Local energies of the spin-(1, ½) Ising dimerized J₁–J₂ chain with a field along x

Each cell n ∈ ℤ has spins aₙ and bₙ of lengths 1 and ½ (ħ = 1), and

H = Σₙ [aᶻₙbᶻₙ + 0.75 bᶻₙaᶻₙ₊₁ + 0.25 (aᶻₙaᶻₙ₊₁ + bᶻₙbᶻₙ₊₁) − aˣₙ − bˣₙ].

Bound the ground-state energy per cell, e, by Barta's inequality with Jastrow functions.

Bounds are rounded outwards (lower ones down, upper ones and ⟨H⟩ up), but a fraction's decimal after ≈ is rounded to the nearest. Gaps come from the printed bounds.

No off-diagonal element in the z basis is positive. The ground state is then nonnegative, so for any ψ > 0, e is an average of the local energy Hψ/ψ per cell over configurations, and at least its minimum. For spins of length s and z component m, put ψ = φ Π √binomial(2s, s + m). A step from m to m ± 1 then contributes s ∓ m in place of a square root. A pattern lists the sites in the order a₁, b₁, a₂, … and repeats. In patterns, +, 0 and − are m = 1, 0 and −1.

For φ = 1 the local energy is −0.3125 on +↑, −2.0625 on +↓, −1.4375 on 0↑, −1.3125 on +↑+↓, −1.875 on +↓0↓ and −1.9375 on +↓−↑, and a search of all patterns finds nothing lower than −2.0625.

For φ = Πₙ u^((aᶻₙ)²), lowering aᶻₙ multiplies φ by u^(−2aᶻₙ + 1); lowering bᶻₙ, by 1 (with the values before the move).

pattern | local energy | at u = 7/6
+↑ | 0.6875 − u⁻¹ | −0.1696
+↓ | −1.0625 − u⁻¹ | −1.9196
0↑ | −0.4375 − u | −1.6042
+↑+↓ | −0.3125 − u⁻¹ | −1.1696
+↓0↓ | −0.875 − 0.5(u⁻¹ + u) | −1.8869
+↓0↑−↑0↓ | −0.9375 − 0.5(u⁻¹ + u) | −1.9494

Each piece of the local energy depends on at most three consecutive spins, so a configuration is a path through overlapping words, and the lowest is a cycle. The table shows a few, including the lowest from a search of them all, the pattern +↓0↑−↑0↓, so e ≥ −655/336 ≈ −1.9494.

For φ = Πₙ u^((aᶻₙ)²) v^(2 aᶻₙbᶻₙ) w^(2 bᶻₙaᶻₙ₊₁), lowering aᶻₙ multiplies φ by u^(−2aᶻₙ + 1) v^(−2bᶻₙ) w^(−2bᶻₙ₋₁); lowering bᶻₙ, by v^(−2aᶻₙ) w^(−2aᶻₙ₊₁).

pattern | local energy | at u = 8/7, v = 5/6, w = 8/9
+↑ | 1.1875 − u⁻¹v⁻¹w⁻¹ − 0.5v⁻²w⁻² | −0.9050
+↓ | −0.5625 − u⁻¹vw − 0.5v²w² | −1.4850
0↑ | −0.4375 − 0.5(uv⁻¹w⁻¹ + uvw) | −1.6322
+↑+↓ | 0.1875 − 0.5(u⁻¹v⁻¹w + u⁻¹vw⁻¹) − 0.25(v⁻²w⁻² + v²w²) | −1.2821
+↑−↓ | −0.1875 − u⁻¹v⁻¹w − 0.5v⁻²w² | −1.6897
+↓−↑ | −0.4375 − u⁻¹vw⁻¹ − 0.5v²w⁻² | −1.6973
0↑0↓ | −0.5625 − 0.5(uv⁻¹w + uvw⁻¹) | −1.7077
+↓0↑−↑0↓ | −0.4375 − 0.5u⁻¹vw − 0.25(w² + v² + uv⁻¹w + uvw⁻¹) | −1.7053

With words of three spins, the search finds no cycle below the pattern 0↑0↓, so e ≥ −2869/1680 ≈ −1.7077.

For φ = Πₙ u^((aᶻₙ)²) v^(2 aᶻₙbᶻₙ) w^(aᶻₙaᶻₙ₊₁) t^(2 bᶻₙaᶻₙ₊₁), lowering aᶻₙ multiplies φ by u^(−2aᶻₙ + 1) v^(−2bᶻₙ) w^(−aᶻₙ₋₁ − aᶻₙ₊₁) t^(−2bᶻₙ₋₁); lowering bᶻₙ, by v^(−2aᶻₙ) t^(−2aᶻₙ₊₁).

pattern | local energy | at u = 16/15, v = 11/14, w = 12/13, t = 11/13
+↑ | 1.1875 − u⁻¹v⁻¹w⁻²t⁻¹ − 0.5v⁻²t⁻² | −1.5986
+↓ | −0.5625 − u⁻¹vw⁻²t − 0.5v²t² | −1.5150
0↑ | −0.4375 − 0.5(uv⁻¹t⁻¹ + uvt) | −1.5943
+↑+↓ | 0.1875 − 0.5(u⁻¹v⁻¹w⁻²t + u⁻¹vw⁻²t⁻¹) − 0.25(v⁻²t⁻² + v²t²) | −1.5919
+↑−↓ | −0.1875 − u⁻¹v⁻¹w²t − 0.5v⁻²t² | −1.6276
0↑0↓ | −0.5625 − 0.5(uv⁻¹t + uvt⁻¹) | −1.6321
+↓0↑0↓ | −23/48 − (1/3)u⁻¹vt − (1/6)(t² + v² + uv⁻¹w⁻¹t + uv⁻¹wt + uvw⁻¹t⁻¹ + uvwt⁻¹) | −1.6245
+↓0↑−↑0↓ | −0.4375 − 0.5u⁻¹vt − 0.25(t² + v² + uv⁻¹t + uvt⁻¹) | −1.6173

With words of five spins, the search finds no cycle below the pattern 0↑0↓, so e ≥ −1.6321.

A matrix-product state of bond dimension 16 gives e ≤ −1.59173. Each row below optimizes one factor for every product of z components of its type and of even degree. Distances count places in the order above. The factors printed above were simplified, so a row of the same type can do better. A gap is the distance to −1.59173 as a fraction of |e| ≈ 1.59173.

products | factors | e ≥ | gap | some lowest patterns | ⟨H⟩ in ψ | time
one site | 1 | −1.946 | 22% | −↑, +↓0↑−↑0↓ | −1.492 | 0.01 s
pairs, distance ≤ 1 | 3 | −1.700 | 6.8% | +↑−↓, +↓−↑, 0↑0↓ | −1.580 | 0.01 s
pairs, distance ≤ 2 | 5 | −1.621 | 1.8% | +↑, 0↓, +↓0↑0↓ | −1.59099 | 0.03 s
pairs, distance ≤ 3 | 7 | −1.603 | 0.71% | +↓0↓, +↑+↑−↓−↓, +↑+↓−↓−↑ | −1.59165 | 0.06 s
pairs, distance ≤ 4 | 9 | −1.6002 | 0.53% | +↓0↓, +↓0↑0↓, +↓−↓−↑ | −1.59168 | 0.09 s
pairs, distance ≤ 5 | 11 | −1.6000 | 0.52% | +↑, +↓0↓, 0↑−↑ | not computed | 0.5 s
degree ≤ 4, distance ≤ 2 | 9 | −1.615 | 1.5% | +↑, 0↓, 0↓−↓ | −1.59130 | 0.03 s
degree ≤ 4, distance ≤ 3 | 19 | −1.5956 | 0.24% | −↑, +↓0↑0↓, 0↑−↑0↓ | −1.59171 | 0.3 s

So local energies and that state give −1.5956 ≤ e ≤ −1.59173. The lower bound comes from the optimized factors of the row “degree ≤ 4, distance ≤ 3”, by a separate certificate that is not printed. For comparison, locally translation-invariant density matrices on five spins give e ≥ −1.59253 (0.08 s), a gap of 0.00080, which is 4.8 times narrower than the 0.00387 of local energies. Altogether, with those density matrices, −1.59253 ≤ e ≤ −1.59173.